Four particles on a line with contact forces, of masses 9, 1, 3 and 1

In the 1D continuum (ħ = 1), four particles with masses 9, 1, 3 and 1 have
H = p₁²/18 + p₂²/2 + p₃²/6 + p₄²/2 − 3δ(x₁₂) − δ(x₁₃) − 2δ(x₂₃) − 3δ(x₂₄) + δ(x₃₄).
E is the bottom of the spectrum at zero total momentum, with no exchange symmetry imposed. Here xᵢⱼ = xᵢ − xⱼ.

Final and intermediate bounds are rounded outwards (lower ones down, upper ones up). Percentage gaps come from the printed bounds.

1. Pairs. If the momentum k is conjugate to a separation x, the lowest level of ak² − gδ(x) is −g²/(4a). A sum of such terms is at least the sum of their minima, and repulsions can be dropped. If each particle splits its kinetic energy equally among its attractive pairs, they get a = 7/36, 1/9, 1/4, 2/3, and E ≥ −(9/(7/36) + 1/(1/9) + 4/(1/4) + 9/(2/3))/4 = −1187/56 ≥ −21.20.

2. Local energy. The kinks of ψ = exp(−0.15(18|x₁₂| + 15|x₁₃| + 10|x₂₃| + 10|x₂₄| − 5|x₃₄|)) cancel every δ. With the particles in a given order, ψ decays along each gap at a rate that sums the coefficients across it. Let Q = Σ (change of rate at a particle)²/(its mass). With rates in units of 0.15, Hψ/ψ = −(9/800)Q. Up to symmetry the orders are
1234: rates 33, 35, 5; Q = 33²/9 + 2² + 30²/3 + 5² = 450
1243: rates 33, 35, 20; Q = 33²/9 + 2² + 15² + 20²/3 = 1450/3
1324: rates 33, 23, 5; Q = 33²/9 + 10²/3 + 18² + 5² = 1510/3
1342: rates 33, 23, 38; Q = 33²/9 + 10²/3 + 15² + 38² = 5470/3
1423: rates 33, 38, 20; Q = 33²/9 + 5² + 18² + 20²/3 = 1810/3
1432: rates 33, 38, 38; Q = 33²/9 + 5² + 38² = 1590
2134: rates 38, 35, 5; Q = 38² + 3²/9 + 30²/3 + 5² = 1770
2143: rates 38, 35, 20; Q = 38² + 3²/9 + 15² + 20²/3 = 5410/3
2314: rates 38, 38, 5; Q = 38² + 33²/9 + 5² = 1590
2413: rates 38, 23, 20; Q = 38² + 15² + 3²/9 + 20²/3 = 5410/3
3124: rates 20, 23, 5; Q = 20²/3 + 3²/9 + 18² + 5² = 1450/3
3214: rates 20, 38, 5; Q = 20²/3 + 18² + 33²/9 + 5² = 1810/3
By Barta's inequality the worst order, 1342, gives E ≥ −(9/800)·(5470/3) ≥ −20.52.

3. The same ψ as a trial state. An order's weight is its relative multiplicity (1 unless marked) over the product of its rates:
Σ weights = 1/5775 + 1/23100 + 1/3795 + 1/28842 + 1/25080 + 1/47652 + 1/6650 + 1/26600 + 1/7220 + 1/17480 + 1/2300 + 1/3800 ≤ 0.0016572,
Σ weights·Q = 450/5775 + (1450/3)/23100 + (1510/3)/3795 + (5470/3)/28842 + (1810/3)/25080 + 1590/47652 + 1770/6650 + (5410/3)/26600 + 1590/7220 + (5410/3)/17480 + (1450/3)/2300 + (1810/3)/3800 ≥ 1.3783,
so E ≤ −(9/800)·1.3783/0.0016572 ≤ −9.35.

Result: −20.52 ≤ E ≤ −9.35. Relative to the trial state's total binding, 9.35, the gaps are 127% (equal shares) and 119% (local energy). Orders equivalent to 1342 hold 2.1% of ψ², and those equivalent to 3124, with the largest weight, hold 26.2%.

The same argument bounds each pair of fragments. Their largest Q (0 for one without attraction) add up to one of these values, each shown for one split:
234 and 1: 20² + 15² + 5²/3 = 1900/3
134 and 2: 15²/9 + 20²/3 + 5² = 550/3
124 and 3: 18²/9 + 10² + 28² = 920
123 and 4: 28² + 3²/9 + 25²/3 = 2980/3
34 and 12: 18²/9 + 18² = 360
24 and 13: 10² + 10² + 15²/9 + 15²/3 = 300
23 and 14: 10² + 10²/3 = 400/3
So the break-up threshold is at least −(9/800)·(2980/3) ≥ −11.18, which is too low for −9.35 to prove binding.

Second case. Four particles with masses 1, 1, 3 and 9 have
H = p₁²/2 + p₂²/2 + p₃²/6 + p₄²/18 − 2δ(x₁₃) − 4δ(x₁₄) − 2δ(x₂₃) − δ(x₂₄).

1. Pairs. If each particle splits its kinetic energy equally among its attractive pairs, they get a = 1/3, 5/18, 1/3, 5/18, and E ≥ −(2·4/(1/3) + 16/(5/18) + 1/(5/18))/4 = −21.3.

2. Local energy. The kinks of ψ = exp(−0.3(5|x₁₃| + 12|x₁₄| + 5|x₂₃| + 3|x₂₄|)) cancel every δ. With rates in units of 0.3, Hψ/ψ = −0.045Q. Up to symmetry the orders are
1234: rates 17, 25, 15; Q = 17² + 8² + 10²/3 + 15²/9 = 1234/3
1243: rates 17, 25, 10; Q = 17² + 8² + 15²/9 + 10²/3 = 1234/3
1324: rates 17, 17, 15; Q = 17² + 2² + 15²/9 = 318
1342: rates 17, 17, 8; Q = 17² + 9²/9 + 8² = 362
1423: rates 17, 8, 10; Q = 17² + 9²/9 + 2² + 10²/3 = 1006/3
1432: rates 17, 8, 8; Q = 17² + 9²/9 + 8² = 362
2134: rates 8, 25, 15; Q = 8² + 17² + 10²/3 + 15²/9 = 1234/3
2143: rates 8, 25, 10; Q = 8² + 17² + 15²/9 + 10²/3 = 1234/3
2314: rates 8, 8, 15; Q = 8² + 7² + 15²/9 = 138
2413: rates 8, 17, 10; Q = 8² + 9²/9 + 7² + 10²/3 = 466/3
3124: rates 10, 17, 15; Q = 10²/3 + 7² + 2² + 15²/9 = 334/3
3214: rates 10, 8, 15; Q = 10²/3 + 2² + 7² + 15²/9 = 334/3
By Barta's inequality a worst order, 1234, gives E ≥ −0.045·(1234/3) = −18.51.

3. The same ψ as a trial state.
Σ weights = 1/6375 + 1/4250 + 1/4335 + 1/2312 + 1/1360 + 1/1088 + 1/3000 + 1/2000 + 1/960 + 1/1360 + 1/2550 + 1/1200 = 227/34680 ≤ 0.0065456,
Σ weights·Q = (1234/3)/6375 + (1234/3)/4250 + 318/4335 + 362/2312 + (1006/3)/1360 + 362/1088 + (1234/3)/3000 + (1234/3)/2000 + 138/960 + (466/3)/1360 + (334/3)/2550 + (334/3)/1200 ≥ 1.7077,
so E ≤ −0.045·1.7077/0.0065456 ≤ −11.74.

Result: −18.51 ≤ E ≤ −11.74. Relative to the trial state's total binding, 11.74, the gaps are 81.4% (equal shares) and 57.7% (local energy). Orders equivalent to 1234 hold 2.4% of ψ², and those equivalent to 2314, with the largest weight, hold 15.9%.

The same argument bounds each pair of fragments. Their largest Q add up to one of these values, each shown for one split:
234 and 1: 8² + 5²/3 + 3²/9 = 220/3
134 and 2: 17² + 5²/3 + 12²/9 = 940/3
124 and 3: 12² + 3² + 15²/9 = 178
123 and 4: 5² + 5² + 10²/3 = 250/3
34 and 12: 0
24 and 13: 3² + 3²/9 + 5² + 5²/3 = 130/3
23 and 14: 5² + 5²/3 + 12² + 12²/9 = 580/3
So the break-up threshold is at least −0.045·(940/3) = −14.1, which is too low for −11.74 to prove binding.

Third case. Four particles with masses 1, 9, 3 and 1 have
H = p₁²/2 + p₂²/18 + p₃²/6 + p₄²/2 − 2δ(x₁₂) − 3δ(x₁₃) − 2δ(x₁₄) − δ(x₂₄) − δ(x₃₄).

1. Pairs. If each particle splits its kinetic energy equally among its attractive pairs, they get a = 7/36, 1/4, 1/3, 7/36, 1/4, and E ≥ −(4/(7/36) + 9/(1/4) + 4/(1/3) + 1/(7/36) + 1/(1/4))/4 = −136/7 ≥ −19.43.

2. Local energy. The kinks of ψ = exp(−0.05(36|x₁₂| + 45|x₁₃| + 20|x₁₄| + 18|x₂₄| + 15|x₃₄|)) cancel every δ. With rates in units of 0.05, Hψ/ψ = −(1/800)Q. Up to symmetry the orders are
1234: rates 101, 83, 53; Q = 101² + 18²/9 + 30²/3 + 53² = 13346
1243: rates 101, 83, 60; Q = 101² + 18²/9 + 23² + 60²/3 = 11966
1324: rates 101, 71, 53; Q = 101² + 30²/3 + 18²/9 + 53² = 13346
1342: rates 101, 71, 54; Q = 101² + 30²/3 + 17² + 54²/9 = 11114
1423: rates 101, 114, 60; Q = 101² + 13² + 54²/9 + 60²/3 = 11894
1432: rates 101, 114, 54; Q = 101² + 13² + 60²/3 + 54²/9 = 11894
2134: rates 54, 83, 53; Q = 54²/9 + 29² + 30²/3 + 53² = 4274
2143: rates 54, 83, 60; Q = 54²/9 + 29² + 23² + 60²/3 = 2894
2314: rates 54, 114, 53; Q = 54²/9 + 60²/3 + 61² + 53² = 8054
2413: rates 54, 71, 60; Q = 54²/9 + 17² + 11² + 60²/3 = 1934
3124: rates 60, 71, 53; Q = 60²/3 + 11² + 18²/9 + 53² = 4166
3214: rates 60, 114, 53; Q = 60²/3 + 54²/9 + 61² + 53² = 8054
By Barta's inequality a worst order, 1234, gives E ≥ −(1/800)·13346 ≥ −16.69.

3. The same ψ as a trial state.
Σ weights = 1/444299 + 1/502980 + 1/380063 + 1/387234 + 1/690840 + 1/621756 + 1/237546 + 1/268920 + 1/326268 + 1/230040 + 1/225780 + 1/362520 ≤ 0.000035037,
Σ weights·Q = 13346/444299 + 11966/502980 + 13346/380063 + 11114/387234 + 11894/690840 + 11894/621756 + 4274/237546 + 2894/268920 + 8054/326268 + 1934/230040 + 4166/225780 + 8054/362520 ≥ 0.25650,
so E ≤ −(1/800)·0.25650/0.000035037 ≤ −9.15.

Result: −16.69 ≤ E ≤ −9.15. Relative to the trial state's total binding, 9.15, the gaps are 112% (equal shares) and 82.4% (local energy). Orders equivalent to 1234 hold 6.4% of ψ², and those equivalent to 3124, with the largest weight, hold 12.6%.

The same argument bounds each pair of fragments. Their largest Q add up to one of these values, each shown for one split:
234 and 1: 18²/9 + 15²/3 + 33² = 1200
134 and 2: 65² + 30²/3 + 35² = 5750
124 and 3: 56² + 18²/9 + 38² = 4616
123 and 4: 81² + 36²/9 + 45²/3 = 7380
34 and 12: 15²/3 + 15² + 36² + 36²/9 = 1740
24 and 13: 18²/9 + 18² + 45² + 45²/3 = 3060
23 and 14: 20² + 20² = 800
So the break-up threshold is at least −(1/800)·7380 ≥ −9.23, which is too low for −9.15 to prove binding.